Which occupied and virtual blocks of T1 and T2 matter: 5 electrons in 6 orbitals of the radical B=[C][SiH3] with its Si–H7 bond stretched to 3.60 Å

The radical CH₄BSi (SMILES B=[C][SiH3]), with its Si–H7 bond stretched from 1.47 to 3.60 Å. Its heavy atoms lie in the xy plane. Bond lengths in Å: B–C 1.36. We keep 5 electrons in 6 delocalized ROHF/6-31G orbitals of the doublet, named by their main parts, and freeze the other 24. Filled in the mean field: 1 = π(B–C), 2 = σ(Si–H7). Half filled: 3 = πz(B–C). Empty: 4 = σ*(Si–H7) + π*(B–C), 5 = πz*(B–C), 6 = σ*(Si–H7) − π*(B–C).

H = Σ h_pq E_pq + ½ Σ (pq|rs)(E_pq E_rs − δ_qr E_ps), where E_pq = a_p†a_q + b_p†b_q, and a and b annihilate up and down electrons. Our bounds are for this finite model, defined by these rounded integrals, with h_pq = h_qp, (pq|rs) = (qp|rs) = (rs|pq) and all others zero. Repulsion integrals under 5 were replaced by their mean field. All energies are in millihartree.
h11 = −1487, h22 = −1063, h33 = −1506, h44 = −1052, h55 = −1096, h66 = −1102, h12 = −76, h14 = −16, h16 = −165, h24 = −60, h26 = −42, h35 = 138, h46 = 13
(11|11) = 398, (11|22) = 171, (11|33) = 388, (11|44) = 215, (11|55) = 350, (11|66) = 381, (22|22) = 337, (22|33) = 157, (22|44) = 291, (22|55) = 143, (22|66) = 160, (33|33) = 455, (33|44) = 199, (33|55) = 403, (33|66) = 380, (44|44) = 295, (44|55) = 186, (44|66) = 205, (55|55) = 444, (55|66) = 389, (66|66) = 413
(12|12) = 27, (13|13) = 17, (14|14) = 32, (15|15) = 9, (16|16) = 93, (24|24) = 123, (26|26) = 18, (35|35) = 103, (36|36) = 11, (46|46) = 39, (56|56) = 17
(11|12) = 53, (11|14) = 20, (11|16) = 75, (11|24) = 59, (11|26) = 18, (11|35) = −53, (11|46) = −24, (22|12) = −32, (22|14) = −8, (22|16) = 10, (22|24) = −91, (22|35) = −16, (22|46) = 39, (33|12) = 57, (33|14) = 27, (33|16) = 72, (33|24) = 55, (33|26) = 15, (33|35) = −67, (33|46) = −30, (44|12) = −23, (44|14) = −20, (44|16) = 7, (44|24) = −27, (44|26) = 6, (44|35) = −17, (44|46) = 32, (55|12) = 60, (55|14) = 45, (55|16) = 11, (55|24) = 53, (55|26) = −9, (55|35) = 17, (55|46) = −60, (66|12) = 61, (66|14) = 41, (66|16) = 35, (66|24) = 56, (66|35) = −15, (66|46) = −52
(12|14) = 22, (12|16) = 10, (12|24) = 14, (12|46) = −24, (13|23) = 5, (13|36) = 7, (13|56) = −13, (14|16) = −11, (14|24) = −19, (14|26) = −17, (14|35) = 20, (14|46) = −28, (15|36) = −10, (16|26) = 28, (16|35) = −76, (16|46) = 25, (24|26) = 24, (24|35) = −5, (24|46) = −12, (26|35) = −28, (26|46) = 17, (35|46) = −30, (45|56) = −5

We want the energy E of the lowest doublet to within 0.2, using only some blocks of the three-index conditions. A block takes each factor from one class of the mean field's orbitals: occupied (o), {1,2}; singly occupied (s), {3}; virtual (v), {4,5,6}. The variational 2-RDM (two-electron reduced density matrix) lower bound, or bootstrap, is a semidefinite program. Its unknowns are the one- and two-body moments (expectation values), and it minimizes ⟨H⟩ under conditions that the true state meets. The moments that it finds, the minimizer, need not be those of any state. They can be taken real, and averaged over spin rotations and the changes of orbitals' signs that leave H unchanged. For an open shell, averaging over rotations makes the program smaller but the bound weaker. We start with the sum rules ⟨N⟩ = 5, ⟨E_pq N⟩ = 5⟨E_pq⟩ and ⟨S²⟩ = ¾, and with ⟨O†O⟩ ≥ 0 for every O that removes two electrons (the P condition), adds two (Q) or moves one (G). At each step we try further conditions, shortlist them, and from that list keep the cheapest that meets the target, or else the cheapest that gains at least nine tenths as much as the best. A new block can be a matrix of its own, or share one with other blocks, which adds the entries between them. If it joins the last matrix that we kept, we count only the rise in cost.

For orbital 1, say, α1 = a1†a1, β1 = b1†b1, α1′ = 1 − α1, n1 = E11, m1 = 2 − n1, q1 = n1 − 1, S1 is its spin, and z1, s1 and d1 project on zero, single and double occupation. A configuration lists the number of electrons in each orbital. The upper bound comes from a trial state, here the lowest doublet eigenvector, at −4286.644. Its main configurations, with their weights rounded down, are 212000 39.3%, 112100 18.3%, 202100 15.1%, 122000 12.0%, 102200 3.9%, 022100 1.4%. Numbers are computed in floating point unless they are called proved. Proved bounds are rounded outwards. Unproved energies and gains can be off by 1 in their last digit, as we round them so that they add up. Working uses the printed numbers, an expectation value given without working uses the unrounded moments, and a 0 may be a small number rounded.

Step 1. P, Q and G give −4294.317, which leaves a gap of 7.673. We show a few of the moments, rounded, in units of 10⁻⁴. We mostly pick ones that differ a lot from the trial state's, or that a test below depends on.
moment | meaning | trial state | minimizer
d4 | orbital 4 doubly occupied | 548 | 1152
m1 | holes in π(B–C) | 4623 | 3890
m3 | holes in πz(B–C) | 889 | 2629
q2 | excess electrons in σ(Si–H7) | −664 | 693
q2n4 | excess electrons in σ(Si–H7) times electrons in orbital 4 | −2379 | −3244
E42² | a pair from σ(Si–H7) to orbital 4 | −1497 | −3274
E61² | a pair from π(B–C) to orbital 6 | −649 | −1470
Against the trial state, the minimizer changes the terms of H that move no electrons by −4.08. Among the others, it saves most on moving a pair from σ(Si–H7) to orbital 4 (−21.85), then a pair from π(B–C) to orbital 6 (−7.64).

To find the numbered tests, we scan thousands of simple three-index inequalities at the minimizer, and pick a few that it breaks, favouring short ones with a large estimated gain.

Erdahl's T1 condition is ⟨O†O + OO†⟩ ≥ 0 for any sum O of products of three annihilators. The three-body terms cancel.
(1) This tests the spins and occupations of π(B–C), σ(Si–H7) and orbital 4 with the T1 operators u = a1a2b4 and v = b1a2a4, writing (u,v) for ⟨u†v + vu†⟩.
(u,u) = ⟨α1α2β4 + α1′α2′β4′⟩ = ⟨¼ m1 + ¼ n4 − ¼ m1q2 − ¼ m1n4 + ¼ q2n4 + ⅓ S1·S2 − ⅓ S1·S4 − ⅓ S2·S4⟩ = ¼(3890) + ¼(4350) − ¼(652) − ¼(3576) + ¼(−3244) + ⅓(−259) − ⅓(−1164) − ⅓(−10) = 497
(v,v) = ⟨β1α2α4 + β1′α2′α4′⟩ = ⟨¼ m1 + ¼ n4 − ¼ m1q2 − ¼ m1n4 + ¼ q2n4 − ⅓ S1·S2 − ⅓ S1·S4 + ⅓ S2·S4⟩ = ¼(3890) + ¼(4350) − ¼(652) − ¼(3576) + ¼(−3244) − ⅓(−259) − ⅓(−1164) + ⅓(−10) = 663
(u,v) = ⟨−a1†b4†b1a4⟩ = ⟨⅔ S1·S4⟩ = ⅔(−1164) = −776
For O = u + v, (O,O) = 497 + 663 + 2(−776) = −392, which is impossible. The trial state gives 226.

T2 is like T1, but for products of a creator followed by two annihilators.
(2) This tests the amplitude for moving an electron from σ(Si–H7) to orbital 4 with the T2 operators u = b1†a1a4, v = b4†a2a4 and w = b2†a2a4.
(u,u) = ⟨α1β1′α4 + α1′β1α4′⟩ = ⟨½ m1 − z1 + ⅔ S1·S4⟩ = ½(3890) − 445 + ⅔(−1164) = 724
(v,v) = ⟨α2α4β4′ + α2′α4′β4⟩ = ⟨½ n4 − d4 + ⅔ S2·S4⟩ = ½(4350) − 1152 + ⅔(−10) ≈ 1016
(w,w) = ⟨α2β2′α4 + α2′β2α4′⟩ = ⟨½ s2 + ⅔ S2·S4⟩ = ½(4910) + ⅔(−10) ≈ 2448
(u,v) = ⟨−a1†b4†b1a2⟩ = ⟨⅙ E42m1 − ⅓ E41E12⟩ = ⅙(477) − ⅓(2984) ≈ −915
(u,w) = ⟨−a1†b2†b1a2⟩ = ⟨⅔ S1·S2⟩ = ⅔(−259) ≈ −173
(v,w) = ⟨b4†b2 − b4†b2α2 − b4†b2α4⟩ = ⟨−½ E42n4 + ½ E42m2⟩ = −½(−298) + ½(−2678) = −1190
For O = 2u + 2v + w, (O,O) = 4(724) + 4(1016) + 2448 + 8(−915) + 4(−173) + 4(−1190) = −3364, which is impossible. The trial state gives 1461.

A condition's cost is its number of Lagrange multipliers: one for an equation or inequality, and r(r + 1)/2 for each spin block with r rows, which makes 2034 for P, Q and G. Its least eigenvalue is that of its matrix at the current minimizer, in the moments' units, with a row for each distinct product of operators. Its gain is the rise in the bound when we add it and solve again.
condition | cost | least eigenvalue | gain
T1 on ooo | 3 | 1755 | 0.000
T1 on oos | 11 | 1319 | 0.000
T1 on oov | 84 | −322 | 1.493
T1 on oss | 3 | 3262 | 0.000
T1 on osv | 99 | −217 | 0.358
T1 on ovv | 192 | 151 | 0.000
T1 on ssv | 6 | −131 | 0.544
T1 on svv | 51 | 675 | 0.000
T1 on vvv | 37 | 6558 | 0.000
T2 on o†oo | 39 | −16 | 0.001
T2 on o†os | 46 | 327 | 0.000
T2 on o†ov | 378 | −96 | 0.118
T2 on o†ss | 3 | 1230 | 0.000
T2 on o†sv | 99 | 283 | 0.000
T2 on o†vv | 192 | 3875 | 0.000
T2 on s†oo | 11 | 649 | 0.000
T2 on s†os | 13 | 598 | 0.000
T2 on s†ov | 99 | 156 | 0.000
T2 on s†ss | 1 | 8685 | 0.000
T2 on s†sv | 27 | 950 | 0.000
T2 on s†vv | 51 | 5849 | 0.000
T2 on v†oo | 84 | 1822 | 0.000
T2 on v†os | 99 | 3008 | 0.000
T2 on v†ov | 837 | −127 | 0.077
T2 on v†ss | 6 | 5752 | 0.000
T2 on v†sv | 216 | −25 | 0.007
T2 on v†vv | 423 | 16 | 0.000
We keep T1 on oov, and the gap falls to 6.180.

Step 2.
moment | meaning | trial state | minimizer
m3 | holes in πz(B–C) | 889 | 2190
q2 | excess electrons in σ(Si–H7) | −664 | 131
m3n5 | holes in πz(B–C) times electrons in πz*(B–C) | 1298 | 1507
E42² | a pair from σ(Si–H7) to orbital 4 | −1497 | −2280
E63E31 | electrons from πz(B–C) to orbital 6 and from π(B–C) to πz(B–C) | 21 | −296

(3) This tests the amplitude for moving an electron from πz(B–C) to πz*(B–C) with the T2 operators u = E63a5, v = E13a5 and w = E63a3.
(u,u) = ⟨n5 − ½ m3n5 + ½ m3n6 − ½ n5n6 − 2 S3·S6⟩ = 168
(v,v) = ⟨m3 − ½ m1m3 + ½ m1n5 − ½ m3n5 − 2 S1·S3⟩ = 1193
(w,w) = ⟨1 − m3 − ½ n6 + z3 + ½ m3n6⟩ = 7978
(u,v) = ⟨−½ E61n5 + E63E31⟩ = −407
(u,w) = ⟨½ E53 − ½ E53m3 − ½ E53n6 − ½ E63E56⟩ = 1086
(v,w) = ⟨−½ E51E63 − ½ E61E53⟩ = −997
For O = 10u + 2v − w, (O,O) = 100(168) + 4(1193) + 7978 + 40(−407) − 20(1086) − 4(−997) = −4462, which is impossible. The trial state gives 5515.

(4) This tests a diagonal element of T1 on πz(B–C) and πz*(B–C), with u = a3b3a5.
(u,u) = ⟨α3β3α5 + α3′β3′α5′⟩ = ⟨½ n5 + z3 − ½ m3n5⟩ = ½(939) + 217 − ½(1507) = −67, which is impossible. The trial state gives 4.9.

From here on we list a block on its own only if its least eigenvalue is negative, and among the six lowest for single blocks. We try only a few shared matrices: up to five that add a block to the last matrix that we kept and, from step 3, up to two that pair new blocks of the other type, T1 or T2. Where there are more to choose from, we compare their least eigenvalues, and favour low ones. We solve with 31 conditions, and list 9.
condition | cost | least eigenvalue | gain
T1 on osv | 99 | −165 | 0.210
T1 on ssv | 6 | −67 | 0.128
T2 on v†ov | 837 | −11 | 0.001
T2 on v†sv | 216 | −63 | 0.027
T1 on oov and ooo in one matrix | 27 | −52 | 0.116
T1 on oov and osv in one matrix | 261 | −167 | 0.254
T1 on oov and ovv in one matrix | 426 | −185 | 1.061
T1 on oov and ssv in one matrix | 42 | −69 | 0.159
T1 on oov and vvv in one matrix | 136 | −69 | 0.075
We keep T1 on oov and ovv in one matrix, and the gap falls to 5.119.

Step 3.
moment | meaning | trial state | minimizer
m3 | holes in πz(B–C) | 889 | 2158
q2 | excess electrons in σ(Si–H7) | −664 | 166
S1·S3 | spin correlation of π(B–C) and πz(B–C) | −3 | 90
S5·S6 | spin correlation of πz*(B–C) and orbital 6 | −34 | −94
E42² | a pair from σ(Si–H7) to orbital 4 | −1497 | −2427

(5) This tests the amplitude for moving two electrons from πz(B–C) and orbital 4 to π(B–C) and πz*(B–C) with the T2 operators u = b5†a3a5, v = b6†a3a6 and w = b4†a1a5.
(u,u) = ⟨α3α5β5′ + α3′α5′β5⟩ = ⟨½ n5 − d5 + ⅔ S3·S5⟩ = ½(911) − 235 + ⅔(−302) ≈ 19.2
(v,v) = ⟨α3α6β6′ + α3′α6′β6⟩ = ⟨½ n6 − d6 + ⅔ S3·S6⟩ = ½(465) − 98 + ⅔(50) ≈ 168
(w,w) = ⟨α1β4′α5 + α1′β4α5′⟩ = ⟨½ n5 + ¼ m1n4 − ¼ m1n5 − ¼ n4n5 + ⅓ S1·S4 + ⅓ S1·S5 + ⅓ S4·S5⟩ = ½(911) + ¼(3596) − ¼(610) − ¼(348) + ⅓(−1159) + ⅓(43) + ⅓(−79) ≈ 717
(u,v) = ⟨−a5†b6†b5a6⟩ = ⟨⅔ S5·S6⟩ = ⅔(−94) ≈ −63
(u,w) = ⟨−a1†b5†b4a3⟩ = ⟨−⅓ E13E54 − ⅙ E53E14⟩ = −⅓(523) − ⅙(−548) = −83
(v,w) = 0
For O = 10u + 4v + w, (O,O) = 100(19.2) + 16(168) + 717 + 80(−63) + 20(−83) + 8(0) = −1375, which is impossible. The trial state gives 2137.

(6) This tests the amplitude for moving two electrons from π(B–C) and πz*(B–C) to πz(B–C) and orbital 6 with the T1 operators u = b1a3a5, v = a1b3a5 and w = a3b3a6.
(u,u) = ⟨β1α3α5 + β1′α3′α5′⟩ = ⟨½ n5 + ¼ m1m3 − ¼ m1n5 − ¼ m3n5 − ⅓ S1·S3 − ⅓ S1·S5 + ⅓ S3·S5⟩ = 8
(v,v) = ⟨α1β3α5 + α1′β3′α5′⟩ = ⟨½ n5 + ¼ m1m3 − ¼ m1n5 − ¼ m3n5 − ⅓ S1·S3 + ⅓ S1·S5 − ⅓ S3·S5⟩ = 238
(w,w) = ⟨α3β3α6 + α3′β3′α6′⟩ = ⟨½ n6 + z3 − ½ m3n6⟩ = 284
(u,v) = ⟨−a1†b3†b1a3⟩ = ⟨⅔ S1·S3⟩ = 60
(u,w) = ⟨−a6†b3†b1a5⟩ = ⟨−⅓ E31E65 − ⅙ E61E35⟩ = −77
(v,w) = ⟨a3†a6†a5a1⟩ = ⟨⅙ E31E65 − ⅙ E61E35⟩ = 190
For O = 2u − v + w, (O,O) = 4(8) + 238 + 284 − 4(60) + 4(−77) − 2(190) = −374, which is impossible. The trial state gives 155.

We solve with 32 conditions, and list 11.
condition | cost | least eigenvalue | gain
T1 on osv | 99 | −136 | 0.270
T1 on ssv | 6 | −26 | 0.035
T2 on v†ov | 837 | −13 | 0.005
T2 on v†sv | 216 | −14 | 0.031
T1 on oov, ovv and ooo in one matrix | 63 | −51 | 0.291
T1 on oov, ovv and osv in one matrix | 513 | −139 | 0.491
T1 on oov, ovv and ssv in one matrix | 96 | −39 | 0.125
T1 on oov, ovv and svv in one matrix | 348 | −11 | 0.038
T1 on oov, ovv and vvv in one matrix | 286 | −30 | 0.181
T2 on o†ov and v†ov in one matrix | 2295 | −118 | 0.324
T2 on s†ov and v†ov in one matrix | 1476 | −63 | 0.032
We keep T1 on oov, ovv and osv in one matrix, and the gap falls to 4.628.

Step 4.
moment | meaning | trial state | minimizer
m3 | holes in πz(B–C) | 889 | 1965
q2 | excess electrons in σ(Si–H7) | −664 | 43
m3n5 | holes in πz(B–C) times electrons in πz*(B–C) | 1298 | 1407
E42² | a pair from σ(Si–H7) to orbital 4 | −1497 | −2316
E63² | a pair from πz(B–C) to orbital 6 | −325 | −505
Against the trial state, the minimizer changes the terms of H that move no electrons by −4.33. Among the others, it saves most on moving a pair from σ(Si–H7) to orbital 4 (−10.07), then a pair from π(B–C) to orbital 6 (−4.41), then two electrons from π(B–C) and πz(B–C) to πz*(B–C) and orbital 6 (−4.11).

(7) This tests the amplitude for moving a pair from πz(B–C) to orbital 6 with the T1 operators u = a3b3a5, v = a1b1a5 and w = a5a6b6.
(u,u) = ⟨α3β3α5 + α3′β3′α5′⟩ = ⟨½ n5 + z3 − ½ m3n5⟩ = ½(902) + 213 − ½(1407) = −39.5, which is already impossible
(v,v) = ⟨α1β1α5 + α1′β1′α5′⟩ = ⟨½ n5 + z1 − ½ m1n5⟩ = ½(902) + 438 − ½(537) = 620.5
(w,w) = ⟨α5α6β6 + α5′α6′β6′⟩ = ⟨1 − ½ n5 − n6 + d6 + ½ n5n6⟩ = 10000 − ½(902) − 449 + 76 + ½(235) = 9293.5
(u,v) = ⟨a3†b3†b1a1⟩ = ⟨½ E31²⟩ = ½(−16) = −8
(u,w) = ⟨a6†b6†b3a3⟩ = ⟨½ E63²⟩ = ½(−505) = −252.5
(v,w) = ⟨a6†b6†b1a1⟩ = ⟨½ E61²⟩ = ½(−1123) = −561.5
For O = 20u + v + w, (O,O) = 400(−39.5) + 620.5 + 9293.5 + 40(−8) + 40(−252.5) + 2(−561.5) = −17429, which is impossible. The trial state gives 5035.

We solve with 31 conditions, and list 10.
condition | cost | least eigenvalue | gain
T1 on ssv | 6 | −39 | 0.071
T2 on v†ov | 837 | −11 | 0.001
T2 on v†sv | 216 | −7.2 | 0.005
T1 on oov, ovv, osv and ooo in one matrix | 87 | −47 | 0.282
T1 on oov, ovv, osv and oos in one matrix | 194 | −21 | 0.096
T1 on oov, ovv, osv and ssv in one matrix | 132 | −59 | 0.339
T1 on oov, ovv, osv and svv in one matrix | 474 | −40 | 0.143
T1 on oov, ovv, osv and vvv in one matrix | 388 | −35 | 0.405
T2 on o†ov and v†ov in one matrix | 2295 | −110 | 0.313
T2 on o†sv and v†sv in one matrix | 585 | −93 | 0.098
We keep T1 on oov, ovv, osv and vvv in one matrix, and the gap falls to 4.223.

Step 5.
moment | meaning | trial state | minimizer
m3 | holes in πz(B–C) | 889 | 1885
q2 | excess electrons in σ(Si–H7) | −664 | 9
s2 | σ(Si–H7) singly occupied | 6441 | 5795
E42² | a pair from σ(Si–H7) to orbital 4 | −1497 | −2261
E61² | a pair from π(B–C) to orbital 6 | −649 | −1153

We solve with 30 conditions, and list 10.
condition | cost | least eigenvalue | gain
T1 on ssv | 6 | −22 | 0.028
T2 on v†ov | 837 | −10 | 0.006
T2 on v†sv | 216 | −3.3 | 0.002
T1 on oov, ovv, osv, vvv and ooo in one matrix | 103 | −44 | 0.313
T1 on oov, ovv, osv, vvv and oos in one matrix | 227 | −21 | 0.118
T1 on oov, ovv, osv, vvv and oss in one matrix | 103 | −8.9 | 0.035
T1 on oov, ovv, osv, vvv and ssv in one matrix | 156 | −53 | 0.327
T1 on oov, ovv, osv, vvv and svv in one matrix | 549 | −44 | 0.151
T2 on o†ov and v†ov in one matrix | 2295 | −107 | 0.320
T2 on o†sv and v†sv in one matrix | 585 | −93 | 0.080
We keep T1 on oov, ovv, osv, vvv and ooo in one matrix, and the gap falls to 3.910.

Step 6.
moment | meaning | trial state | minimizer
m3 | holes in πz(B–C) | 889 | 1510
q2 | excess electrons in σ(Si–H7) | −664 | −193
S3·S4 | spin correlation of πz(B–C) and orbital 4 | −17 | 85
E42² | a pair from σ(Si–H7) to orbital 4 | −1497 | −2055
E61² | a pair from π(B–C) to orbital 6 | −649 | −1035

We solve with 28 conditions, and list 8.
condition | cost | least eigenvalue | gain
T1 on ssv | 6 | −14 | 0.012
T2 on v†sv | 216 | −6.0 | 0.009
T1 on oov, ovv, osv, vvv, ooo and oos in one matrix | 235 | −16 | 0.089
T1 on oov, ovv, osv, vvv, ooo and oss in one matrix | 107 | −9.5 | 0.037
T1 on oov, ovv, osv, vvv, ooo and ssv in one matrix | 162 | −44 | 0.251
T1 on oov, ovv, osv, vvv, ooo and svv in one matrix | 567 | −33 | 0.122
T2 on o†ov and v†ov in one matrix | 2295 | −104 | 0.325
T2 on o†sv and v†sv in one matrix | 585 | −70 | 0.076
We keep T2 on o†ov and v†ov in one matrix, and the gap falls to 3.585.

Step 7.
moment | meaning | trial state | minimizer
m3 | holes in πz(B–C) | 889 | 1371
q2 | excess electrons in σ(Si–H7) | −664 | −281
m3n5 | holes in πz(B–C) times electrons in πz*(B–C) | 1298 | 1445
E42² | a pair from σ(Si–H7) to orbital 4 | −1497 | −1894
E43E32 | electrons from πz(B–C) to orbital 4 and from σ(Si–H7) to πz(B–C) | −55 | 239
Against the trial state, the minimizer changes the terms of H that move no electrons by +0.32. Among the others, it saves most on moving a pair from σ(Si–H7) to orbital 4 (−4.88), then two electrons from π(B–C) and πz(B–C) to πz*(B–C) and orbital 6 (−3.24), then a pair from π(B–C) to orbital 6 (−2.94).

(8) This tests the amplitude for moving an electron from σ(Si–H7) to orbital 4 with the T2 operators u = E43a5, v = E23a5 and w = E45a3.
(u,u) = ⟨n5 + ½ m3n4 − ½ m3n5 − ½ n4n5 − 2 S3·S4⟩ = 220
(v,v) = ⟨½ m3 + ½ n5 + ½ q2m3 − ½ q2n5 − ½ m3n5 − 2 S2·S3⟩ = 509
(w,w) = ⟨n5 + ½ m3n4 − ½ m3n5 − ½ n4n5 − 2 S4·S5⟩ = 227
(u,v) = ⟨−½ E42n5 + E43E32⟩ = 350
(u,w) = ⟨−½ n5 − ¼ m3n4 + ¼ m3n5 + ¼ n4n5 + S3·S4 − S3·S5 + S4·S5⟩ = 242
(v,w) = ⟨−½ E43E32 − ½ E52E45⟩ = −207
For O = 3u − 2v − 2w, (O,O) = 9(220) + 4(509) + 4(227) − 12(350) − 12(242) + 8(−207) = −3836, which is impossible. The trial state gives 1145.

We solve with 27 conditions, and list 9.
condition | cost | least eigenvalue | gain
T1 on ssv | 6 | −28 | 0.054
T2 on v†sv | 216 | −16 | 0.002
T2 on o†ov, v†ov and o†oo in one matrix | 579 | −32 | 0.103
T2 on o†ov, v†ov and s†sv in one matrix | 477 | −13 | 0.049
T2 on o†ov, v†ov and v†os in one matrix | 999 | −17 | 0.071
T2 on o†ov, v†ov and v†sv in one matrix | 1566 | −22 | 0.123
T2 on o†ov, v†ov and v†vv in one matrix | 2313 | −17 | 0.085
T1 on ssv and svv in one matrix | 84 | −29 | 0.066
T1 on oos and ssv in one matrix | 29 | −28 | 0.056
The last addition has raised the gain of T1 on ssv from 0.012 to 0.054. We keep T2 on o†ov, v†ov and v†sv in one matrix, and the gap falls to 3.462.

We stop here, at our limit of seven steps.

T2′ extends T2 by letting each of its two squares add its own single annihilators, on any of the same orbitals, to O.
These seven additions cost 5375, and fall short of the target. Leaving out each matrix in turn would lose 2.228 and 0.448. For comparison, P, Q and G would leave 3.357 with all of T1 at a cost of 2695, or 0.635 with all of T2′ at a cost of 30201.

For the member of the multiplet with Sz = S, which S₊ annihilates, instead of the average over rotations, P, Q and G alone would cost 5772 and leave an energy gap of 4.150.

For the conditions that we kept, the Lagrange multipliers write H as a constant plus terms with nonnegative expectation values (a sum-of-squares certificate, too long to print). Rounding them and the trial state, checking in exact arithmetic and rounding the result outwards proves −4290.106 ≤ E ≤ −4286.644.
Evaluating the certificate in the trial state shows where the remaining gap is, rounded so as to add up: 0.666 in P, 0.116 in Q, 1.528 in G, 0.760 in T1 on oov, ovv, osv, vvv and ooo in one matrix and 0.392 in T2 on o†ov, v†ov and v†sv in one matrix.